The saturation field of the spin-5/2 Heisenberg chain with single-ion anisotropy and biquadratic exchange

Each site n ∈ ℤ has a spin Sₙ of length 5/2 (ħ = 1), and

H = H₀ − h Sᶻ_total, with H₀ = Σₙ [Sₙ·Sₙ₊₁ + (Sᶻₙ)² − 0.1 (Sₙ·Sₙ₊₁)²].

Bracket h_sat, the least h at which the polarized state is a ground state.

Bounds and percentage ranges are rounded outwards (lower ends down, upper ends up). Excesses come from the printed numbers.

The polarized state has ⟨H₀⟩ = 2 × 25/4 − 0.1 × 625/16 = 8.59375 per site. A magnon (one spin lowered by a step) of momentum k costs h + T(k), with T(k) = −5.25 + 1.25 cos k.

With u = cos k, h + T = h + 1.25u − 5.25. This is h − 4 at k = 0 and h − 6.5 at k = π. Over all k, the largest root in h occurs at k = π. Below it a magnon lowers the energy, so h_sat ≥ h₁ = 6.5, where h + T = 1.25(u + 1).

N magnons that change H₀ by E prove h_sat ≥ −E/N. A site named twice is lowered twice. On Bloch sums of the magnon pairs S₁S₁, S₁S₂, S₁S₃ and S₁S₄ with momentum 0, H₀ changes by [[−12.5, 1.3√10, 0, 0], [1.3√10, −11.85, 1.25, 0], [0, 1.25, −10.5, 1.25], [0, 0, 1.25, −10.5]], with lowest level at most −16.4281, so h_sat ≥ 8.2140, above h₁. Each row below limits the span from the first magnon to the last, in sites, which cramps the larger N.

N | greatest span | states | momentum | mean span | h_sat ≥ | above h₁?
2 | 48 | 49 | 0 | 0.5 | 8.2142 | yes
3 | 24 | 325 | π | 1.0 | 8.9327 | yes
4 | 12 | 455 | 0 | 1.6 | 9.1985 | yes
5 | 8 | 495 | π | 2.4 | 9.2626 | yes
6 | 6 | 461 | 0 | 3.1 | 9.3277 | yes

The six magnons favour S₁S₂S₂S₃S₃S₄ (4.8%), S₁S₁S₂S₃S₃S₄ (4.3%) and S₁S₂S₂S₃S₄S₄ (4.3%), with the rest spread over other configurations. A matrix-product state of bond dimension 16 has ⟨H₀⟩ ≤ −5.20245 and ⟨Sᶻ⟩ ≥ 1.08689 per site, which gives h_sat ≥ (8.59375 + 5.20245)/(2.5 − 1.08689) ≥ 9.7630.

From above, H is the sum of the translates of

K = S₁·S₂ + (1/2) [(Sᶻ₁)² + (Sᶻ₂)²] − (1/10) (S₁·S₂)² − h[(1/2) (Sᶻ₁ + Sᶻ₂)],

whose polarized state lies below all its states with 1, 2, 3 and 4 magnons beyond h ≈ 6.500, 9.337, 10.514 and 10.357 respectively (no larger number needs more than the highest of these), so h_sat ≤ 10.514. Longer runs of sites, and added terms that cancel between translates, give these upper bounds:

cluster | equal shares | best terms added | excess over 9.7630 | time
S₁S₂ | 10.514 | 10.514 | 7.7% | 0.1 s
S₁S₂S₃ | 11.173 | 10.068 | 3.1% | 0.2 s

So 9.7630 ≤ h_sat ≤ 10.068, which exceeds h₁ by 50.2 to 54.9%. The lower bound comes from the matrix-product state, and the upper from the row S₁S₂S₃, by separate certificates that are not printed.

With coupling g on (Sₙ·Sₙ₊₁)², and 2, 3 and 4 magnons kept within spans of only 32, 16 and 10 sites, which can understate or hide their binding:

g | h₁ | reached at | from 2 to 4 magnons | best upper bound on S₁S₂S₃
−0.05 | 10.25 | k = π | 10.5039 (N = 4) | 10.7536
−0.15 | 4 | k = 0 | 8.6935 (N = 4) | 10.0623
−0.2 | 4 | k = 0 | 8.4285 (N = 4) | 10.1574
−0.3 | 4 | k = 0 | 8.1437 (N = 4) | 10.6378
−0.4 | 4 | k = 0 | 7.9822 (N = 4) | 11.2558